A ground-state bootstrap for a spin-½ chain with XIX and XZ terms

Each site n ∈ ℤ has a spin ½, with Pauli matrices Xₙ, Yₙ, Zₙ, and

H = Σₙ [XₙXₙ₊₂ − XₙZₙ₊₁].

Without a trial state, bound ⟨XₙZₙ₊₁⟩ and the energy per site, e, in every translation-invariant ground state.

Bounds are rounded outwards (lower ones down, upper ones up). Widths and percentages come from the printed bounds.

A ground state is stationary and no local operator A can lower its energy, so ⟨[H, A]⟩ = 0 and ⟨A†[H, A]⟩ ≥ 0. Here

[H, Xₙ] = 2i(−Xₙ₋₁Yₙ),
[H, Yₙ] = 2i(Xₙ₋₁Xₙ − ZₙZₙ₊₁ + Xₙ₋₂Zₙ + ZₙXₙ₊₂),
[H, Zₙ] = 2i(YₙZₙ₊₁ − Xₙ₋₂Yₙ − YₙXₙ₊₂).

A semidefinite program over locally translation-invariant density matrices on four spins gives only ⟨XₙZₙ₊₁⟩ ≥ −0.708. Each line adds one equation, or the real part of one inequality, rescaled and with its strings translated to the origin. It was picked for its gain and brevity, from up to 12 violated ones tried at that step. Its value at the previous optimum and the program's new bound follow. Any last steps that gained almost nothing are left out.
- A = Y₂ − 2iX₁X₂: ⟨5X₁Z₂ − X₁X₃⟩ ≥ 2 (was −3.54), and now ⟨XₙZₙ₊₁⟩ ≥ 0.204.
- A = 3X₂ + iX₁Y₂: ⟨6X₁Z₂ − X₁X₃⟩ ≥ 3 (was 2.20), and now ⟨XₙZₙ₊₁⟩ ≥ 0.343.
- A = 3X₁ − iY₁X₂: ⟨5X₁Z₂ + 2X₁X₃⟩ ≥ 0 (was −0.15), and now ⟨XₙZₙ₊₁⟩ ≥ 0.352.

Starting afresh from e ≤ 1.367:
- A = 2Y₁ + Y₂ + iZ₁Z₂: ⟨7X₁Z₂ − Y₁Y₂ + 4Z₁X₂ − 7X₁X₃ − Z₁Z₃ + 2X₁Z₄ + Z₁X₄⟩ ≥ 2 (was −14.60), and now e ≤ 0.354.
- A = 2X₂ + iX₁Y₂: ⟨7X₁Z₂ − 2X₁X₃⟩ ≥ 4 (was −4.03), and now e ≤ −0.232.
- A = Y₁Y₂ + 3Z₁X₂: ⟨X₁Z₂ − 3Z₁X₂ − 11X₁X₃ − 3X₁Z₄⟩ ≥ 0 (was −8.55), and now e ≤ −0.466.
No short condition was found that clearly improves ⟨XₙZₙ₊₁⟩ ≤ 0.708.

The state may be averaged over complex conjugation and over the Pauli strings that commute with H, which settles many equations. With the remaining ones that fit the window (for single strings A within it), and the inequalities of all A on k adjacent spins, the bounds are as follows. Widths are those of e, relative to the estimate |e| ≈ 1.23502 from the trial state below.

spins | k | equations | ⟨XₙZₙ₊₁⟩ | e | width / |e| | time
3 | 1 | 0 | −0.001 to 0.708 | −1.367 to 0.001 | 111% | 0.06 s
4 | 2 | 0 | 0.373 to 0.708 | −1.367 to −0.577 | 64% | 0.08 s
5 | 3 | 8 | 0.400 to 0.640 | −1.286 to −0.713 | 46% | 0.3 s
6 | 4 | 24 | 0.420 to 0.640 | −1.286 to −0.868 | 34% | 5 s

A matrix-product state of bond dimension 32 has ⟨XₙZₙ₊₁⟩ = 0.4409 and proves e ≤ −1.23502. On six spins:

conditions | ⟨XₙZₙ₊₁⟩
equations only | −0.640 to 0.640
equations, k = 1 | −0.001 to 0.640
equations, k = 2 | 0.376 to 0.640
equations, k = 3 | 0.405 to 0.640
equations, k = 4 | 0.420 to 0.640
e ≤ −1.23502 only | 0.322 to 0.633
equations, k = 4, e ≤ −1.23502 | 0.421 to 0.545

The interval from commutators, of width 0.220, is 1.4 times narrower than the one from the trial energy, of width 0.311. On six spins positivity alone gives e ≥ −1.286, and commutators add nothing to these digits. Without a trial state, the best bounds are 0.420 ≤ ⟨XₙZₙ₊₁⟩ ≤ 0.640 and −1.286 ≤ e ≤ −0.868. They come from the first table's row for six spins. The programs' certificates are not printed.